Band minimum with Rashba spin–orbit coupling, in a centred rectangular lattice with plane group cm

A spin-½ particle in the infinite plane has H = p² + 0.6 p₁σy − 0.6 p₂σx + V, where p₁ and p₂ are the components of −i∇ along ∇x and across it (on the side of ∇y), and

V = −3 C₁ + 2 C₂
C₁ = cos x sin y
C₂ = cos 2x sin 2y

The coordinates are the phases bᵢ·r of the conventional cell's reciprocal basis, so ∇² = ∂x² + 1.5∂y², with energies in units of ħ²b₁²/2m. Reciprocal vectors G = (h, j) have integer entries with h + j even, and |G|² = h² + 1.5j². Bound its least energy E₁ over all Bloch vectors.

Bounds are rounded outwards (lower ones down, upper ones up), and squared distances are rounded up. Percentages come from the printed numbers.

Term by term V ≥ −(3×1 + 2×1) = −5, and subdividing the cell proves V ≥ v = −4.35. First bound E₀, the least energy of p² + V, whose eigenfunction is positive and so fully symmetric.

function | t = p² | mean square
f₁ = 1 | 0 | 1
f₂ = cos x cos y | 2.5 | 1/4
f₃ = cos x sin y | 2.5 | 1/4
f₄ = cos 2x | 4 | 1/2
f₅ = cos 2y | 6 | 1/2
f₆ = cos 2x cos 2y | 10 | 1/4
f₇ = cos 2x sin 2y | 10 | 1/4
f₈ = cos 3x cos y | 10.5 | 1/4
f₉ = cos x cos 3y | 14.5 | 1/4
f₁₀ = cos 3x cos 3y | 22.5 | 1/4

C₁f₁ = f₃
C₂f₁ = f₇
Vf₁ = −3 f₃ + 2 f₇
C₁f₃ = (1/4) f₁ + (1/4) f₄ − (1/4) f₅ − (1/4) f₆
C₂f₃ = (1/4) f₂ + (1/4) f₈ − (1/4) f₉ − (1/4) f₁₀
Vf₃ = −0.75 f₁ + 0.5 f₂ − 0.75 f₄ + 0.75 f₅ + 0.75 f₆ + 0.5 f₈ − 0.5 f₉ − 0.5 f₁₀

Orthogonal to f₁ and f₃, p² + V ≥ t + v ≥ 2.5 − 4.35 = −1.85. So E = −1.969 is a lower bound if the Schur complement of p² + V − E on f₁ and f₃ is nonnegative. Each other function lowers that by at most the product of its couplings over t + v − E, which leaves [[a, b], [b, c]], with
a = 1.969 − 1/7.619 ≥ 1.8377
c = 1.11725 − 0.0625/0.119 − 0.28125/1.619 − 0.28125/3.619 − 0.140625/7.619 − 0.0625/8.119 − 0.0625/12.119 − 0.0625/20.119 ≥ 0.3061
b = −0.75
As a > 0 and ac ≥ b², E₀ ≥ −1.969. From above, f₁ + u f₃ has energy (−1.5 u + 0.625 u²)/(1 + 0.25 u²), and u = 0.94 gives E₀ ≤ −0.702. More functions give −0.9182 ≤ E₀ ≤ −0.9181.

Without V the least energy is min [p² − 0.6 |p|] = −0.09, so E₁ ≥ −4.440. Multiplying the minimizing spinor plane wave by that eigenfunction gives E₁ ≤ E₀ − 0.09 ≤ −1.008. Completing squares, H = (p₁ + 0.3σy)² + (p₂ − 0.3σx)² − 0.18 + V. A gauge field, even a matrix one, can't bring the kinetic energy below that of the spinor's modulus, so this diamagnetic inequality gives E₁ ≥ E₀ − 0.18 ≥ −1.099. Or give a share s of p² to the spin terms and the rest to V, and add the two parts' least energies. These rows include the best of s = 0.1, 0.2, …, 0.9:

s | spin part ≥ | lattice part ≥ | E₁ ≥
0.1 | −0.900 | −1.003 | −1.903
0.3 | −0.300 | −1.221 | −1.521
0.5 | −0.180 | −1.538 | −1.718

V's symmetries, with the spin turned to match, and time reversal leave 1/4 of the zone, a quadrilateral with corners Γ = (0, 0), (1, 0), (1, 1/6) and (0, 5/6). Keep 138 spinor waves, and use H ≥ p² − 0.6 |p| − 4.35 on the rest, with |p| ≥ |G| − max |k|, in a Schur complement at energy 1.1, to get a lower matrix. Cut the domain into cells, and let μ be the lower matrix's least eigenvalue at k, which is at most the lowest band there. For any point c, μ − |k − c|² is concave in k, so its least value at the corners bounds the whole cell. With rounded entries, eight triangles give E₁ ≥ −1.140:

corners | μ there | c | squared distance to c | least difference
Γ, (1/4, 1/4), (0, 5/12) | −1.009, −1.046, −1.041 | (0.04, 0.23) | 0.081, 0.045, 0.054 | −1.095
Γ, (1/2, 0), (1/2, 1/12) | −1.009, −1.044, −1.041 | (0.29, 0.03) | 0.086, 0.046, 0.049 | −1.095
Γ, (1/2, 1/12), (1/2, 1/2) | −1.009, −1.041, −0.950 | (0.24, 0.22) | 0.131, 0.096, 0.186 | −1.140
(0, 5/12), (1/2, 1/2), (0, 5/6) | −1.041, −0.950, −0.931 | (0.14, 0.54) | 0.043, 0.132, 0.149 | −1.084
(1/4, 1/4), (1/2, 1/2), (0, 5/12) | −1.046, −0.950, −1.041 | (0.18, 0.38) | 0.031, 0.124, 0.035 | −1.077
(1/2, 0), (1, 0), (1/2, 1/12) | −1.044, −0.887, −1.041 | (0.59, 0.03) | 0.010, 0.170, 0.013 | −1.057
(1/2, 1/12), (1, 0), (1, 1/6) | −1.041, −0.887, −0.931 | (0.64, 0.11) | 0.021, 0.148, 0.135 | −1.066
(1/2, 1/12), (1, 1/6), (1/2, 1/2) | −1.041, −0.931, −0.950 | (0.62, 0.22) | 0.043, 0.149, 0.132 | −1.084

Ritz's value at about (0.324, 0), found by the bisection below, gives E₁ ≤ −1.058006. The slack is the distance to the best upper bound, as a share of E₀ − E₁ ≈ 0.140. Now bisect the worst cell repeatedly, each half keeping its parent's bound if that is better. Here the corner values and distances aren't rounded.

method | E₁ ≥ | slack | time
diamagnetic | −1.099 | 29% | –
sharing, s = 0.3 | −1.521 | 331% | –
two triangles | −1.381 | 231% | 49 ms
eight triangles | −1.138 | 57% | 0.3 s
30 triangles | −1.0649 | 4.9% | 1.1 s
120 triangles | −1.058009 | 0.0021% | 4.1 s

So −1.058009 ≤ E₁ ≤ −1.058006. At Γ the band is at least −1.009, so the minimum isn't there. The spin terms gain between 1.55 and 1.56 times what they do without V. At other couplings:

spin–orbit terms times | E₀ − E₁ | without V | a near-best k
0.5 | [0.034, 0.035] | 0.023 | (0.15, 0)
1 | [0.139, 0.140] | 0.090 | (0.32, 0)
1.5 | [0.320, 0.321] | 0.203 | (0.52, 0)